Adding strictly correlated atoms to 5 sites of a simple cubic lattice

A finite lattice model has any number of atoms, at most one per site. The sites are A (0,0,0), B (0,0,1), C (4,0,0), D (5,0,0), E (6,1,0). The soft-core pair energy 200/(1 + r⁶/27) is rounded to w = 193, 154, 36, 1, 1, 0, 0, 0, 0 at squared distances r² = 1, 2, 5, 16, 17, 25, 26, 37, 38. For 0 ≤ x ≤ 1 the mean occupations are ρ = A x, B x, C 0.95, D 0.85, E 0.4. A plan is a mixture of configurations (lists of occupied sites) with these means, and V(x) is the least mean repulsion of any plan.

The pair energies are
    B C   D   E
A 193 1   0   0
B     1   0   0
C       193  36
D           154

Lower bounds. For a potential u on the sites, let c be the least of repulsion minus summed u over the 32 configurations. Averaging over a plan gives V(x) ≥ c + Σ u_i ρ_i(x), a line of slope u_A + u_B. Each u below is optimal at the stated x, and a configuration that attains c is in brackets.
1. At x = 0, u = (0, 0, 229, 347, 190) has c = 154 − 537 = −383 (ADE) and Σuρ = 588.5, so V ≥ 205.5.
2. At x = 1, u = (194, 194, 231, 347, 190) has c = 578 − 1156 = −578 (ABCDE) and Σuρ = 590.4 + 388x, so V ≥ 12.4 + 388x.
3. Lines 1 and 2 cross at x ≈ 0.50, where u = (1, 1, 230, 347, 190) has c = 384 − 768 = −384 (ACDE) and Σuρ = 589.45 + 2x, so V ≥ 205.45 + 2x.
4. Lines 2 and 3 cross at x ≈ 0.50, where u = (193, 193, 230, 347, 190) has c = 347 − 923 = −576 (ABDE) and Σuρ = 589.45 + 386x, so V ≥ 13.45 + 386x.

Upper bounds. At both ends, and wherever the highest line changes, a plan attains it:
x = 0: 0.6 CD + 0.2 CDE + 0.15 CE + 0.05 DE costs 0.6·193 + 0.2·383 + 0.15·36 + 0.05·154 = 205.5.
Lines 1 and 3, x = 0.05/2 = 0.025: 0.6 CD + 0.2 CDE + 0.15 CE + 0.025 ADE + 0.025 BDE costs 0.6·193 + 0.2·383 + 0.15·36 + 0.025·154 + 0.025·154 = 205.5.
Lines 3 and 4, x = 192/384 = 0.5: 0.45 BCD + 0.2 ACDE + 0.15 ACD + 0.15 ACE + 0.05 BDE costs 0.45·194 + 0.2·384 + 0.15·194 + 0.15·37 + 0.05·154 = 206.45.
Lines 4 and 2, x = 1.05/2 = 0.525: 0.475 BCD + 0.2 ACDE + 0.15 ACE + 0.125 ACD + 0.05 ABDE costs 0.475·194 + 0.2·384 + 0.15·37 + 0.125·194 + 0.05·347 = 216.1.
x = 1: 0.6 ABCD + 0.2 ABCDE + 0.15 ABCE + 0.05 ABDE costs 0.6·388 + 0.2·578 + 0.15·231 + 0.05·347 = 400.4.
Mixing neighbouring plans attains it in between, so V is exact throughout. Its greatest sag below its end-to-end chord is 96.5, and relative to that the largest gap was 0.98% with 2 lines and 0.052% with 3.

At a kink two potentials are optimal, so their difference stops a combination of counts n from fluctuating:
x | slope | in every optimal plan
0.025 | 0 → 2 | n(ABC) = 1
0.5 | 2 → 386 | n(AB) = 1
0.525 | 386 → 388 | n(ABC) = 2
For any bias b between 2 and 386, V(x) − bx is least at x = 0.5. The mean total is whole at x = 0.4 and 0.9, with no kink.